Torsional levels of imidazole-1-carbaldehyde

Let φ be the C(also bonded to H and N)–N–C–O dihedral angle of imidazole-1-carbaldehyde (SMILES O=Cn1ccnc1). In cm⁻¹, on 2π-periodic functions,

H = −(d/dφ)F(d/dφ) + V, F = 2.05 + 0.1 cos 2φ,
V = 2257 + 67 cos φ − 2141 cos 2φ + 82 cos 3φ + 33 cos 4φ.

V was fitted to MP2/def2-TZVP energies along a relaxed scan (rms error 6 cm⁻¹), and F to the inverse reduced moment of inertia; the rounded numbers define H. Let E₀ < E₁ < … be the levels whose states are even in φ. Bound the ground level E₀ and the spacings above it, and find what they prove about the shape of imidazole-1-carbaldehyde. All claims are about this model, not about experiment.

Bounds, including derived ones, the tabulated min U and any figure marked "at least", are rounded outwards (lower ones down, upper ones up). Percentages come from the printed numbers.

Between 0° and 180°, V peaks at 91° (4432.8). The well at 0° has V = 298.000 and V″ = 7231.00, so its harmonic quantum is √(2·2.15000·7231.00) = 176.333 and its harmonic ground level 386.167. The well at 180° has V = 0.000 and V″ = 8841.00, so its harmonic quantum is √(2·2.15000·8841.00) = 194.978 and its harmonic ground level 97.489.

For any S(φ), Barta's inequality with exp S gives E₀ ≥ min U, where U = V − (FS′)′ − FS′². A cosine series S makes U a polynomial in cos φ, whose minimum is checked by Sturm's theorem.

S = −44.62 cos φ gives U ≈ 266.056 − 22.240 cos φ − 199.829 cos 2φ + 75.307 cos 3φ + 82.774 cos 4φ, with the minima 95.991 at 37° and 95.933 at 180°.

S = −44.78 cos φ + 0.06 cos 2φ gives a U with the minima 98.012 at 37° and 96.712 at 174°.

S = −46.048862 cos φ + 0.395167 cos 2φ + 0.2873447 cos 3φ gives a U with the minima 96.843372 at 170° and 96.843370 at 180°.

cosines in S | best min U found | distance to the upper bound 96.843643, relative to the zero-point energy 96.8 | time
1 | 95.93 | 0.94% | 90 ms
2 | 96.71 | 0.14% | 100 ms
3 | 96.84336 | 0.00029% | 200 ms

Excited levels need another argument. Keep cos mφ for m ≤ M. Within the omitted waves H ≥ 1.95m², and only the first 4 of them couple back, so a finite matrix bounds every level from below. That floor passes E₁ only from m ≈ √(385.7/1.95) = 14.1. The upper ends are Ritz values, and the results after this table use M = 40. Rows that would repeat the one above are left out.

M | E₀ | E₁ | time
8 | [−402, 146] | [−285, 423] | 9 ms
16 | [1, 98] | [105, 386] | 10 ms
24 | [96.8419, 96.8443] | [385.65872, 385.65951] | 20 ms
32 | [96.843642, 96.843643] | [385.659369, 385.659370] | 30 ms

In this table Barta's bound with 3 cosines is passed at M = 32. The lowest harmonic level, 97.489, is too high by at least 0.64.

With E₁ in [385.659369, 385.659370], the spacing E₁ − E₀ is 288.81 to 288.82. The same truncation works in the other sector, where the bounds are subtracted before rounding. Among sin mφ, the lowest level is 192.77 to 192.78 above E₀. E₀ is about 4336.0 below the lowest peak, at 91°.

Which levels belong to the well at 0°? A Ritz vector's residual, over the certified distance to the neighbouring levels, bounds the error in any probability (Davis–Kahan), here by 2×10⁻⁷. The weights from 0° to 91°, with its symmetric images, are:

level | energy | weight
E₀ | [96.843642, 96.843643] | ≤ 0.001
E₁ | [385.659369, 385.659370] | ≥ 0.999

So E₁ is the first of these levels to lie mostly in that range, and it is below the well's rim, 4432.8. That conformer of imidazole-1-carbaldehyde is 288.81 to 288.82 cm⁻¹ above the ground level. Against the well at 180°, the minima alone would say 298.00, and the harmonic levels 288.68.

Gaps and ratios use the printed bounds unless stated. Intermediate decimals and uncertified values are each rounded from full precision, but the harmonic levels and the differences between wells use the printed ones.